Ground-state phase diagram of the hard-core lattice gas on the spinel cation lattice

The infinite spinel cation lattice has sites (1,1,−3), (3,−1,−1) of type A and (0,0,0), (2,2,0), (2,0,2), (0,2,2) of type B, repeated with periods (4,4,0), (4,0,4) and (0,4,4), with metric R² = x² + y² + z². Each site has an occupation n = 0 or 1, and H = Σ V nᵢnⱼ − Σ μ nᵢ, counting each pair once, with couplings labelled by symmetry class. No two particles may form a pair of class 1.

class | R² | example | pairs per site
1 | 8 | (0,0,0) to (2,2,0), B–B | 2
2 | 11 | (−3,1,1) to (0,0,0), A–B | 4

Bound the ground-state energy per site, E₀, for all real V₂, μ_A and μ_B.

With spatial averages θ = ⟨n⟩ and P = ⟨nᵢnⱼ⟩, the energy per site is E = −(1/3)μ_A θ_A − (2/3)μ_B θ_B + 4V₂P₂. An inequality that holds in every state of a small cluster can be averaged over all the cluster's symmetry images. That makes it a linear constraint on these moments in any configuration, periodic or not. Below, a, b, c, … are the values on a cluster's sites, in order, and brackets give the classes of their pairs.

On the pair a (0,0,0), b (−3,1,1) [types BA; in class 2], L₁ = ⟨a(1−b)⟩ = θ_B − P₂ ≥ 0.
On the tetrahedron a (3,−1,−1), b (0,0,0), c (2,2,0), d (2,0,2) [types ABBB; bc, bd, cd excluded; ab, ac, ad in class 2], the integer N = b+c+d−a has ⟨N⟩ = −θ_A + 3θ_B and ⟨N²⟩ = θ_A + 3θ_B − 6P₂, so N(N−1) ≥ 0 gives L₂ = θ_A − 3P₂ ≥ 0.
On the regular tetrahedron a (0,0,0), b (2,2,0), c (2,0,2), d (0,2,2) [types BBBB; all pairs excluded], only one particle fits, so L₃ = 1 − 4θ_B ≥ 0.
On the sites of L₂, N = a+b+c+d has ⟨N⟩ = θ_A + 3θ_B and ⟨N²⟩ = θ_A + 3θ_B + 6P₂, so (N−1)(N−2) ≥ 0 gives L₄ = 1 − θ_A − 3θ_B + 3P₂ ≥ 0.
On a (2,−2,−4), b (4,0,−4), c (1,1,−3), d (2,−4,−2), e (0,−2,−2), f (6,0,−2), g (4,2,−2), k (3,−1,−1), l (4,−4,0), m (6,−2,0), o (0,0,0), p (2,2,0), r (1,−3,1), s (5,1,1), t (4,−2,2), u (2,0,2), v (0,2,2) [types BBABBBBABBBBAABBB], add these lines, whose means follow the arrows:
  6k + c + r + s → 9θ_A
  4(e + g + t) + 2(a + b + d + f + l + m) → 24θ_B
  −(co + cp + or + ps + ru + su) − 2(ac + ak + bc + bk + ce + cg + dk + dr + ek + er + fk + fs + gk + gs + kl + km + ko + kp + kt + ku + lr + ms + rt + st) → −54P₂
  cu + os + pr − (cv + rv + sv) → 0, in a further class 5, with R² = 27
Over 3,440 allowed states the least sum is 0, so L₅ = 3θ_A + 8θ_B − 18P₂ ≥ 0.
On the sites of L₅, add:
  −(c + r + s) − 6k → −9θ_A
  −2(a + b + d + e + f + g + l + m + t) − 3(o + p + u + v) → −30θ_B
  2(ac + ak + bc + bk + ce + cg + dk + dr + ek + er + fk + fs + gk + gs + kl + km + ko + kp + kt + ku + lr + ms + rt + st) + co + cp + or + ps + ru + su → 54P₂
  cv + rv + sv − (cu + os + pr) → 0, in class 5
Over 3,440 allowed states the least sum is −9, so L₆ = 3 − 3θ_A − 10θ_B + 18P₂ ≥ 0.
On a cluster of 21 sites, optimized weights (not listed), checked on all 55,040 allowed states, give L₇ = 19θ_A + 62θ_B − 126P₂ ≥ 0.

These, with the obvious P₂ ≥ 0, enclose a polytope with 9 vertices. As E is linear, its least value at a vertex bounds E₀ from below.

vertex | k with Lₖ = 0 | θ_A | θ_B | P₂ | E
I | 1, 3, 4 | 1 | 1/4 | 1/4 | (6V₂ − 2μ_A − μ_B)/6
II | 1, 4, 6 | 1 | 0 | 0 | −μ_A/3
III | 2, 3 | 0 | 1/4 | 0 | −μ_B/6
IV | 1, 2, 5, 7 | 0 | 0 | 0 | 0
V | 2, 3, 5 | 2/3 | 1/4 | 2/9 | (16V₂ − 4μ_A − 3μ_B)/18
VI | 3, 4, 6 | 1/3 | 1/4 | 1/36 | (2V₂ − 2μ_A − 3μ_B)/18
VII | 1, 3, 7 | 16/19 | 1/4 | 1/4 | (114V₂ − 32μ_A − 19μ_B)/114
VIII | 3, 5, 7 | 3/4 | 1/4 | 17/72 | (34V₂ − 9μ_A − 6μ_B)/36
IX | 3, 6 | 1/6 | 1/4 | 0 | (−μ_A − 3μ_B)/18

Periodic structures realize these:
I: particles only where x − y − z ≡ 3, 4, 5 mod 8 (6-site cell, space group R-3m).
II: particles on type A and vacancies on type B.
III: particles only where x + y − z ≡ 4 mod 8 (6-site cell, space group R-3m).
IV: the empty lattice.
V: particles only where 5x + 3y + z ≡ 0, 5, 11, 13, 19 mod 24 (18-site cell, space group C2/m).
VI: particles only where 5x − 3y + z ≡ 1, 4, 7 mod 24 (18-site cell, space group C2/m).

No structure was found for VII, VIII or IX, so the bounds do not meet everywhere. At μ_A = 1, μ_B = 2, V₂ = 1, for example, IX and II give −7/18 ≤ E₀ ≤ −1/3, a gap of 8.3% of the range of the realized vertices' energies, −1/3 to 1/3. A structure found away from the vertices narrows this gap. A realized vertex is a ground state wherever no adjacent vertex (in brackets) is lower:
I: μ_B ≥ 6V₂ (II), μ_A ≥ 4V₂ (VI), μ_A ≥ 0 (VII).
II: 6V₂ ≥ μ_B (I), μ_A ≥ 0 (IV), 2V₂ + 4μ_A ≥ 3μ_B (VI), 5μ_A ≥ 3μ_B (IX).
III: μ_B ≥ 0 (IV), 4V₂ ≥ μ_A (V), μ_A ≤ 0 (IX).
IV: μ_A ≤ 0 (II), μ_B ≤ 0 (III), 16V₂ ≥ 4μ_A + 3μ_B (V), 114V₂ ≥ 32μ_A + 19μ_B (VII), 34V₂ ≥ 9μ_A + 6μ_B (VIII).
V: μ_A ≥ 4V₂ (III), 4μ_A + 3μ_B ≥ 16V₂ (IV), 2V₂ ≥ μ_A (VIII).
VI: 4V₂ ≥ μ_A (I), 3μ_B ≥ 2V₂ + 4μ_A (II), μ_A ≥ 2V₂ (IX).

The last table starts from the box in which each moment has its own range, and admits the Lₖ by cluster size. It counts the region's vertices and those that a structure realizes. The searches whose results were kept took 1 s.

inequalities | vertices | realized | relative volume
none | 8 | 2 | 64.8
up to 2 sites | 6 | 2 | 32.4
up to 4 sites | 6 | 4 | 1.01
up to 17 sites | 8 | 6 | 1.0003
up to 21 sites | 9 | 6 | 1.0000